Cluster expansion of a lattice gas on the square-octagon lattice: how to share the energy among clusters

The infinite square-octagon lattice consists of the integer points (x, y) with exactly one coordinate divisible by 3, with metric R² = x² + y². Each site has an occupation n = 0 or 1, and H = Σ V nᵢnⱼ + Σ W nᵢnⱼnₖ − Σ μ nᵢ, counting each pair once, with couplings labelled by symmetry class. W₁ acts on every image of the triangle (1,0), (2,0), (0,1) (2 per site). W₂ acts on every image of the right triangle (−1,0), (1,0), (0,1) (1 per site).

class | R² | example | pairs per site
1 | 1 | (1,0) to (2,0) | 1/2
2 | 2 | (1,0) to (0,1) | 1

Bound the ground-state energy per site, E₀, for (V₁, V₂, W₁, W₂, μ) = (4, −1, 1, 1, 5), (10, 1, 1, 1, 16) and (10, 4, 1, 1, 19).

With spatial averages θ = ⟨n⟩, P = ⟨nᵢnⱼ⟩ and T = ⟨nᵢnⱼnₖ⟩, the energy per site is E = (1/2)V₁P₁ + V₂P₂ + 2W₁T₁ + W₂T₂ − μθ. If a cluster's energy ε averages to E over its symmetry images, then E₀ ≥ min ε. Equal shares divide each coefficient by the number of such terms in the cluster. Optimized shares, from a linear program, move weight between terms that are congruent under the lattice's symmetries. Consistent marginals also allow differences of congruent products that are not in H, which average to zero too. Every bound is checked exactly on all states. The clusters need not be nested, and a site's letter also stands for its value.

sites | cluster | terms in θ, P₁, P₂, T₁, T₂ | states up to symmetry
4 | a (0,−1), b (1,0), c (2,0), d (0,1) | 4, 1, 2, 2, 1 | 12
6 | a (0,−1), b (−2,0), c (−1,0), d (1,0), e (2,0), f (0,1) | 6, 2, 4, 4, 4 | 30
8 | a (0,−2), b (0,−1), c (−2,0), d (−1,0), e (1,0), f (2,0), g (0,1), k (0,2) | 8, 4, 4, 8, 4 | 55
10 | a (0,−1), b (3,−1), c (−2,0), d (−1,0), e (1,0), f (2,0), g (4,0), k (5,0), l (0,1), m (3,1) | 10, 3, 8, 8, 8 | 336
12 | a (0,−2), b (3,−2), c (0,−1), d (3,−1), e (−1,0), f (1,0), g (2,0), k (4,0), l (0,1), m (3,1), o (0,2), p (3,2) | 12, 5, 8, 12, 8 | 1120

The 6-site cluster can be checked by hand. The table below lists its states up to symmetry, with their sums of the terms in θ, P₁, P₂, T₁, T₂, and their energies.
For (4, −1, 1, 1, 5), equal shares for (θ, P₁, P₂, T₁, T₂) are (−5/6, 1, −1/4, 1/2, 1/4), which gives ε₁ ≥ −43/12. Adding (17/24)(a + f) − (5/12)(b + e) − (7/24)(c + d) − (1/8)(acd + cdf) + (1/8)(acf + adf), which averages to 0, gives ε₁′ ≥ −11/4.
For (10, 1, 1, 1, 16), equal shares are (−8/3, 5/2, 1/4, 1/2, 1/4), which gives ε₂ ≥ −32/3. Adding (65/48)(a + f) − (5/24)(b + e) − (55/48)(c + d) − (3/16)(acd + cdf) + (3/16)(acf + adf), which averages to 0, gives ε₂′ ≥ −67/8.
For (10, 4, 1, 1, 19), equal shares are (−19/6, 5/2, 1, 1/2, 1/4), which gives ε₃ ≥ −38/3. Adding (11/12)(a + f) + (2/3)(b + e) − (19/12)(c + d), which averages to 0, gives ε₃′ ≥ −19/2.

abcdef | sums of its terms | 12ε₁ | 8ε₁′ | 12ε₂ | 16ε₂′ | 12ε₃ | 4ε₃′
000000 | 0, 0, 0, 0, 0 | 0 | 0 | 0 | 0 | 0 | 0
000001 | 1, 0, 0, 0, 0 | −10 | −1 | −32 | −21 | −38 | −9
000010 | 1, 0, 0, 0, 0 | −10 | −10 | −32 | −46 | −38 | −10
000011 | 2, 0, 0, 0, 0 | −20 | −11 | −64 | −67 | −76 | −19
000100 | 1, 0, 0, 0, 0 | −10 | −9 | −32 | −61 | −38 | −19
000101 | 2, 0, 1, 0, 0 | −23 | −12 | −61 | −78 | −64 | −24
000110 | 2, 1, 0, 0, 0 | −8 | −11 | −34 | −67 | −46 | −19
000111 | 3, 1, 1, 1, 0 | −15 | −10 | −57 | −76 | −66 | −22
001010 | 2, 0, 0, 0, 0 | −20 | −19 | −64 | −107 | −76 | −29
001011 | 3, 0, 1, 0, 0 | −33 | −22 | −93 | −124 | −102 | −34
001100 | 2, 0, 0, 0, 0 | −20 | −18 | −64 | −122 | −76 | −38
001101 | 3, 0, 2, 0, 1 | −33 | −22 | −87 | −134 | −87 | −38
001110 | 3, 1, 0, 0, 0 | −18 | −20 | −66 | −128 | −84 | −38
001111 | 4, 1, 2, 1, 1 | −25 | −20 | −83 | −132 | −89 | −36
010010 | 2, 0, 0, 0, 0 | −20 | −20 | −64 | −92 | −76 | −20
010011 | 3, 0, 0, 0, 0 | −30 | −21 | −96 | −113 | −114 | −29
010110 | 3, 1, 0, 0, 0 | −18 | −21 | −66 | −113 | −84 | −29
010111 | 4, 1, 1, 1, 0 | −25 | −20 | −89 | −122 | −104 | −32
011110 | 4, 2, 0, 0, 0 | −16 | −22 | −68 | −134 | −92 | −38
011111 | 5, 2, 2, 2, 1 | −17 | −18 | −79 | −130 | −91 | −34
100001 | 2, 0, 0, 0, 0 | −20 | −2 | −64 | −42 | −76 | −18
100011 | 3, 0, 0, 0, 0 | −30 | −12 | −96 | −88 | −114 | −28
100101 | 3, 0, 2, 0, 1 | −33 | −12 | −87 | −88 | −87 | −28
100111 | 4, 1, 2, 2, 1 | −19 | −6 | −77 | −78 | −83 | −24
101011 | 4, 0, 2, 0, 1 | −43 | −22 | −119 | −134 | −125 | −38
101101 | 4, 0, 4, 0, 4 | −40 | −20 | −104 | −132 | −92 | −36
101111 | 5, 1, 4, 2, 4 | −26 | −14 | −94 | −122 | −88 | −32
110011 | 4, 0, 0, 0, 0 | −40 | −22 | −128 | −134 | −152 | −38
110111 | 5, 1, 2, 2, 1 | −29 | −16 | −109 | −124 | −121 | −34
111111 | 6, 2, 4, 4, 4 | −12 | −8 | −84 | −112 | −84 | −28

For (4, −1, 1, 1, 5), take particles only where x + y ≡ 1 mod 3 (4-site cell). Its moments (θ, P₁, P₂, T₁, T₂) are (1/2, 0, 1/4, 0, 0), so E₀ ≤ −11/4. The table gives a lowest state of each cluster under equal shares, and its lower bounds. Gaps, in brackets, are relative to the ordering energy (a uniformly random configuration’s energy minus this one’s), −15/8 + 11/4 = 7/8. Consistent marginals gain nothing over optimized shares on these clusters. An entry “same” repeats the bound to its left.

sites | lowest state | equal | optimized
4 | 1011 | −15/4 (114%) | −14/5 (5.7%)
6 | 101011 | −43/12 (95%) | −11/4
8 | 01010101 | −11/4 | same
10 | 1101010111 | −15/4 (114%) | −11/4
12 | 001110110011 | −19/6 (48%) | −11/4

So E₀ = −11/4. On 4 sites equal shares pick 1011, which, averaged over the cluster's symmetries, gives ⟨b⟩ = 0 but ⟨a⟩ = 1, although these are congruent.

For (10, 1, 1, 1, 16), take vacancies only where 2x + 3y ≡ 0, 4 mod 6 (8-site cell). Its moments are (5/8, 1/4, 1/4, 0, 1/8), so E₀ ≤ −67/8. Gaps, in brackets, are relative to the ordering energy, −49/8 + 67/8 = 9/4. Consistent marginals gain nothing over optimized shares on these clusters.

sites | lowest state | equal | optimized
4 | 1011 | −12 (161%) | −42/5 (1.1%)
6 | 110011 | −32/3 (102%) | −67/8
8 | 10111101 | −19/2 (50%) | −67/8
10 | 1110010111 | −433/40 (109%) | −67/8
12 | 110011110011 | −29/3 (57%) | −67/8

So E₀ = −67/8.

For (10, 4, 1, 1, 19), take the structure found for (10, 1, 1, 1, 16). Its moments are (5/8, 1/4, 1/4, 0, 1/8), so E₀ ≤ −19/2. Gaps, in brackets, are relative to the ordering energy, −55/8 + 19/2 = 21/8. Consistent marginals gain nothing over optimized shares on these clusters.

sites | lowest state | equal | optimized
4 | 1011 | −57/4 (181%) | −48/5 (3.8%)
6 | 110011 | −38/3 (121%) | −19/2
8 | 10111101 | −47/4 (86%) | −19/2
10 | 1110010111 | −487/40 (102%) | −19/2
12 | 110011110011 | −35/3 (83%) | −19/2

So E₀ = −19/2.

The linear programs for the two largest clusters took 0.1 s on 10 sites and 0.4 s on 12 sites.